Classical Heisenberg spins on the two-sublattice honeycomb lattice, with J₁, J₂, J₃ and J₄

The infinite two-sublattice honeycomb lattice consists of the integer points (x, y) with x − y ≡ 1 (type A) or 2 (type B) mod 3, with metric R² = x² + xy + y². Each site has a classical unit vector S in three dimensions, and H = Σ J Sᵢ·Sⱼ, counting each pair once, with couplings labelled by symmetry class.

class | R² | example | pairs per site
1 | 1 | (1,0) to (0,1), A–B | 3/2
2 | 3 | (1,0) to (0,2), A–A | 3/2
3 | 4 | (1,0) to (−1,0), A–B | 3/2
4 | 7 | (−2,0) to (0,1), A–B | 3

Bound the ground-state energy per site, E₀, for (J₁, J₂, J₃, J₄) = (10, 5, −5, −9), (−6, 3, −2, −3), (−12, 4, 2, 3) and (−3, −1, −1, 1).

Decimal bounds are rounded outwards (lower ones down, upper ones up). Gaps come from the printed bounds.

The Luttinger–Tisza method relaxes |S| = 1 on every site to ⟨|S|²⟩ = 1 on average. The energy is then a quadratic form in Fourier modes, so E₀ ≥ min λ(k), where λ is the lowest eigenvalue of Λ = ½ Σ J e^(ik·r), summed over the separations r from one sublattice to another. Here k·r = ux + vy, and the sublattices are those of (1,0) and (0,1). The nonzero upper entries are
Λ₁₁ = J₂(cos(2u−v) + cos(u+v) + cos(u−2v))
Λ₁₂ = (1/2)J₁(e^(iu) + e^(−iv) + e^(i(−u+v))) + (1/2)J₃(e^(i(2u−2v)) + e^(2iv) + e^(−2iu)) + (1/2)J₄(e^(i(3u−v)) + e^(i(2u+v)) + e^(i(u−3v)) + e^(i(−u−2v)) + e^(i(−2u+3v)) + e^(i(−3u+2v)))

Symmetric points of the zone, with some exact eigenvalues, are:
k₁ = (0°, 0°)
k₂ = (120°, 0°): −3J₂/2, 0
k₃ = (120°, 60°)

For (10, 5, −5, −9), in terms of each class's mean C = ⟨Sᵢ·Sⱼ⟩, the energy per site is E = 15C₁ + (15/2)C₂ − (15/2)C₃ − 27C₄ ≥ −57. A squared sum of the spins a, b, c, … of a cluster is never negative, and averaging it over the cluster's symmetry images constrains these means. Brackets give the classes of its pairs. Elaborate squares can do better than simple ones, but are listed only where they match the best bound from λ.
On the 4-site cluster a (0,−1), b (1,0), c (2,0), d (−1,1) [bc in class 1; ab, ad, bd in 2; ac, cd in 4], L₁ = ⟨|b + 2c − a − d|²⟩ = 7 + 4C₁ − 2C₂ − 8C₄ ≥ 0.
On the centred triangle a (1,0), b (−1,1), c (0,1), d (0,2) [ac, bc, cd in 1; ab, ad, bd in 2], ⟨|a + b + c + d|²⟩ = 4 + 6C₁ + 6C₂, so L₂ = 2 + 3C₁ + 3C₂ ≥ 0.
On a (1,0), b (2,0), c (−1,1), d (0,2) [ab in 1; ac, ad, cd in 2; bd in 3; bc in 4], L₃ = ⟨|a + 2b − c − d|²⟩ = 7 + 4C₁ − 2C₂ − 4C₃ − 4C₄ ≥ 0.
On (−1,0), (1,0), (0,2) [bc in 2; ab in 3; ac in 4], L₄ = ⟨|b + c − a|²⟩ = 3 + 2C₂ − 2C₃ − 2C₄ ≥ 0. So E + 127/4 = (39/16)L₁ + (17/10)L₂ + (3/80)L₃ + (147/40)L₄ ≥ 0.
In floating point, λ = −13.3926, −15/2, −6.8012 at the symmetric points. The least found is −22.1472, at k = (75.8°, 0°). A grid of N steps along each reciprocal period misses at most B(2π/N)²/8, where B sums bounds on Λ's second derivatives in those phases. With B = 124, the grids N = 8, 64, 8192 (refined only where needed, in interval arithmetic) have the least λ = −21.1719, −22.1412, −22.1472, and so prove E₀ ≥ −30.8, −22.30, −22.1473.
Lyons and Kaplan fix ⟨|S|²⟩ on each type of site, so a shift of Λ’s diagonal that sums to zero costs unit spins nothing. Adding 19/20 on A and −19/20 on B lifts the least λ to −22.1253, at k = (75.6°, 0°). With B = 124, the grid N = 8192 has the least λ = −22.12526, and so proves E₀ ≥ −22.1253.
Coplanar spins at azimuth k·r + φ on the site at r (one φ for each sublattice), with k = (75.6°, 0°), φ = (0°, 180°), all at polar angle 90° (as whenever none is given), have C = (−0.499127, −0.126309, 0.250871, 0.437388) and E ≤ −22.1252. So −22.1253 ≤ E₀ ≤ −22.1252. Relative to the size of the upper bound, the gaps were 158% (bonds), 44% (squares), 0.10% (Luttinger–Tisza) and 0.00045% (Lyons–Kaplan, all from the grid and rounding).

For (−6, 3, −2, −3), E = −9C₁ + (9/2)C₂ − 3C₃ − 9C₄ ≥ −51/2.
On (0,−1), (1,0), (2,0) [bc in 1; ab in 2; ac in 4], ⟨|a + b − 2c|²⟩ = 6 − 4C₁ + 2C₂ − 4C₄, so L₅ = 3 − 2C₁ + C₂ − 2C₄ ≥ 0. So E + 33/2 = (9/2)L₅ + 3(1 − C₃) ≥ 0.
Here λ = −16.9767, −9/2, −4.8541 at the symmetric points. The least found is −16.9767, at k₁. That is weaker than the bound so far. The eigenvector at (0°, 0°) would need |S|² = (0.79, 1.21) on the sublattices.
Adding −9/2 on A and 9/2 on B lifts the least λ to −33/2, at k₁.
Collinear spins with k = (0°, 0°), φ = (0°, 0°) have C = (1, 1, 1, 1) and E = −33/2. So E₀ = −33/2. The gaps were 55% (bonds) and 0 (squares).

For (−12, 4, 2, 3), E = −18C₁ + 6C₂ + 3C₃ + 9C₄ ≥ −36.
On the sites of L₁, L₆ = ⟨|a − b + 2c + d|²⟩ = 7 − 4C₁ − 2C₂ + 8C₄ ≥ 0.
On the sites of L₂, ⟨|a + b − c + d|²⟩ = 4 − 6C₁ + 6C₂, so L₇ = 2 − 3C₁ + 3C₂ ≥ 0.
On the sites of L₂, L₈ = ⟨|a + b − 2c + d|²⟩ = 7 − 12C₁ + 6C₂ ≥ 0.
On the sites of L₃, L₉ = ⟨|2b + c + d − a|²⟩ = 7 − 4C₁ − 2C₂ + 4C₃ + 4C₄ ≥ 0. So E + 18 = (3/4)L₆ + 2L₇ + (1/2)L₈ + (3/4)L₉ ≥ 0.
Here λ = −2.4853, −6, −8.3246 at the symmetric points. The least found is −14.6716, at k = (69.8°, 0°). With B = 172/3, the grids N = 8, 64, 8192 have the least λ = −14.5258, −14.6674, −14.6716, and so prove E₀ ≥ −19.0, −14.737, −14.6717.
Adding 7/50 on A and −7/50 on B lifts the least λ to −14.6709, at k = (69.8°, 0°). With B = 172/3, the grid N = 8192 has the least λ = −14.6709, and so proves E₀ ≥ −14.6710.
Coplanar spins with k = (69.8°, 0°), φ = (0°, 0°) have C = (0.5635321, −0.0236473, −0.1743589, −0.4291513) and E ≤ −14.6709. So −14.6710 ≤ E₀ ≤ −14.6709. The gaps were 145% (bonds), 23% (squares), 0.0055% (Luttinger–Tisza) and 0.00068% (Lyons–Kaplan, all from the grid and rounding).

For (−3, −1, −1, 1), E = −(9/2)C₁ − (3/2)C₂ − (3/2)C₃ + 3C₄ ≥ −21/2.
On the sites of L₅, L₁₀ = ⟨|a − b + c|²⟩ = 3 − 2C₁ − 2C₂ + 2C₄ ≥ 0.
On the sites of L₃, L₁₁ = ⟨|2b + c − a − d|²⟩ = 7 − 4C₁ − 2C₂ − 4C₃ + 4C₄ ≥ 0. So E + 23/4 = (1/8)L₈ + (3/4)L₁₀ + (3/8)L₁₁ ≥ 0.
Here λ = −4.8541, 0, −0.6180 at the symmetric points. The least found is −5.0311, at k = (39.8°, 19.9°). With B = 18, the grids N = 8, 64, 8192 have the least λ = −4.9981, −5.0302, −5.0311, and so prove E₀ ≥ −6.4, −5.052, −5.0312, in 0.1 s. The eigenvector there would need |S|² = (1.25, 0.75) on the sublattices.
Adding 7/8 on A and −7/8 on B lifts the least λ to −4.9226, at k = (45.2°, 22.6°). With B = 18, the grid N = 8192 has the least λ = −4.92257, and so proves E₀ ≥ −4.9226.
Coplanar spins with k = (45.2°, 22.6°), φ = (0°, −8.3°) have C = (0.8386, 0.5852, 0.4827, 0.1510) and E ≤ −4.9225. So −4.9226 ≤ E₀ ≤ −4.9225. The gaps were 113% (bonds), 17% (squares), 2.2% (Luttinger–Tisza) and 0.0020% (Lyons–Kaplan, all from the grid and rounding).